Is there a complete gap above band 1 of a rectangular lattice with plane group pm?

An atom in the infinite continuum has H = −∇² + V with

V = −0.6 cos x + 0.8 cos y + 0.8 cos x sin y.

The coordinates are the phases bᵢ·r of the cell's reciprocal basis, so ∇² = ∂x² + 1.5∂y², with energies in units of ħ²b₁²/2m. Reciprocal vectors G = (h, j) have integer entries, and |G|² = h² + 1.5j². Bound Δ = min E₂(k) − max E₁(k), over the whole Brillouin zone of the primitive cell.

Bounds are rounded outwards (lower ones down, upper ones up), and squared distances are rounded up. Percentages and bounds on Δ come from the printed numbers, unless marked “before rounding” or “by slope”.

Term by term V ≥ −(0.6×1 + 0.8×1 + 0.8×1) = −2.2, and subdividing the cell proves V ≥ v = −1.74. Treated as separate oscillators (uncertified), the wells give Δ ≈ 1.5.

well at (in units of π) | per primitive cell | V | curvatures κ | quanta √(2κ) | lowest level
(0, 5/4) | 1 | −1.73 | 1.17, 1.70 | 1.53, 1.84 | −0.05

Symmetry and time reversal leave 1/4 of the zone, a quadrilateral with corners Γ = (0, 0), X = (1/2, 0), Y = (0, 1/2) and S = (1/2, 1/2), where |k|² ≤ 5/8. Plane waves up to a cutoff give upper bounds. On the rest H(k) ≥ d(G) = (|G| − |k|max)² − 1.74. If every d exceeds 0.8, subtracting Σ V|G⟩⟨G|V/(d − 0.8) over them (Schur) gives a lower matrix, whose levels below 0.8 are lower bounds at every k. Where a coarse search puts the edges, the two matrices give:

G² up to | waves | least d | E₁ at S | E₂ at X
4 | 11 | (√5.5 − 0.791)² − 1.74 ≈ 0.7 | ≤ −0.207, no lower bound | ≤ 0.278, no lower bound
9 | 23 | (√10 − 0.791)² − 1.74 ≈ 3.9 | [−0.2646, −0.2581] | [0.2599, 0.2622]
17.5 | 51 | (√22 − 0.791)² − 1.74 ≈ 13.5 | [−0.261448, −0.261444] | [0.261259, 0.261260]

With 51 waves, the symmetry points and corners show that Δ ≤ 0.262 + 0.262 = 0.524:

k | levels for V = 0 | E₁ | E₂
Γ | 0, 1 (×2) | [−0.421, −0.420] | [0.741, 0.742]
X | 1/4 (×2) | [−0.360, −0.359] | [0.261, 0.262]
Y | 3/8 (×2) | [−0.316, −0.315] | [0.473, 0.474]
S | 5/8 (×4) | [−0.262, −0.261] | [0.374, 0.375]

In between, use that H(k) − |k|² is affine in k. Cut the domain into six cells and freeze the lowest state of each centre. Its energy is at least E₁ and convex in k, so the corners prove E₁ ≤ −0.188:

corners | top Ritz value there
Γ, Y, (1/4, 1/4) | −0.356, −0.195, −0.329
Γ, X, (1/4, 1/4) | −0.372, −0.278, −0.323
(1/4, 1/4), Y, (1/4, 1/2) | −0.285, −0.279, −0.266
(1/4, 1/4), (1/4, 1/2), S | −0.281, −0.265, −0.204
(1/4, 1/4), X, (1/2, 1/4) | −0.303, −0.325, −0.296
(1/4, 1/4), (1/2, 1/4), S | −0.298, −0.293, −0.188

For E₂, cut the domain afresh, and in each cell add to the lower matrix a large multiple of the projector on the centre's lowest state. That has rank one, so the least eigenvalue μ is still at most E₂. For any point c, μ − |k − c|² is concave in k, so its least value at the corners bounds the whole cell. With rounded entries this gives E₂ ≥ 0.238:

corners | μ there | c | squared distance to c | least difference
Γ, Y, S | 0.704, 0.420, 0.269 | (0.4, 0.44) | 0.451, 0.166, 0.016 | 0.253
Γ, (1/4, 0), (1/4, 1/4) | 0.737, 0.401, 0.433 | (0.25, 0.08) | 0.073, 0.010, 0.044 | 0.389
(1/4, 0), (3/8, 1/8), (1/4, 1/4) | 0.403, 0.305, 0.439 | (3/8, 1/8) | 0.040, 0, 0.040 | 0.305
(1/4, 0), X, (3/8, 1/8) | 0.387, 0.238, 0.312 | X | 0.063, 0, 0.040 | 0.238
(1/4, 1/4), X, (1/2, 1/4) | 0.410, 0.250, 0.300 | (0.5, 0.06) | 0.117, 0.006, 0.055 | 0.244
(1/4, 1/4), (1/2, 1/4), S | 0.406, 0.300, 0.362 | (0.5, 0.29) | 0.065, 0.003, 0.067 | 0.295

Conversely, E₁ ≥ −0.261448 at S and E₂ ≤ 0.261260 at X, so Δ ≤ 0.522708. The slack is the distance to that, as a share of its size. Now bisect the worst cell repeatedly, each half keeping its parent's bound if that is better. Here the corner values and distances aren't rounded. For comparison, the last column uses only that √(E + 1.74) has slope at most 1 in k, with at least as many cells.

cells | max E₁ ≤ | min E₂ ≥ | Δ ≥ | slack | time | Δ ≥, by slope
2 + 2 | −0.050 | 0.171 | 0.221 | 58% | 15 ms | −1.637
6 + 6 | −0.188 | 0.238 | 0.426 | 19% | 61 ms | −0.703
24 + 24 | −0.26074 | 0.26119 | 0.52193 | 0.15% | 0.3 s | −0.037
100 + 24 | −0.261444 | 0.261199 | 0.522643 | 0.012% | 0.6 s | 0.320

So 0.522643 ≤ Δ ≤ 0.522708, and the gap is complete. Before rounding, the cutoff's uncertainty in the two levels behind the upper bound makes up 5.3% of this interval. Discarding the cells whose bounds rule them out puts the maximum within 0.0079 of S and the minimum within 0.025 of X, up to symmetry, so the gap is indirect. The oscillator estimate is about 2.9 times the gap.

The same proof at other depths gives:

V scaled by | max E₁ | min E₂ | Δ
0.25 | [0.428, 0.429] | [0.304, 0.305] | [−0.125, −0.123]
0.5 | [0.213, 0.214] | [0.320, 0.321] | [0.106, 0.108]
0.75 | [−0.018, −0.017] | [0.304, 0.305] | [0.321, 0.323]
1 | [−0.261448, −0.261444] | [0.261199, 0.261260] | [0.522643, 0.522708]

The gap opens between 0.25 and 0.5 times this depth.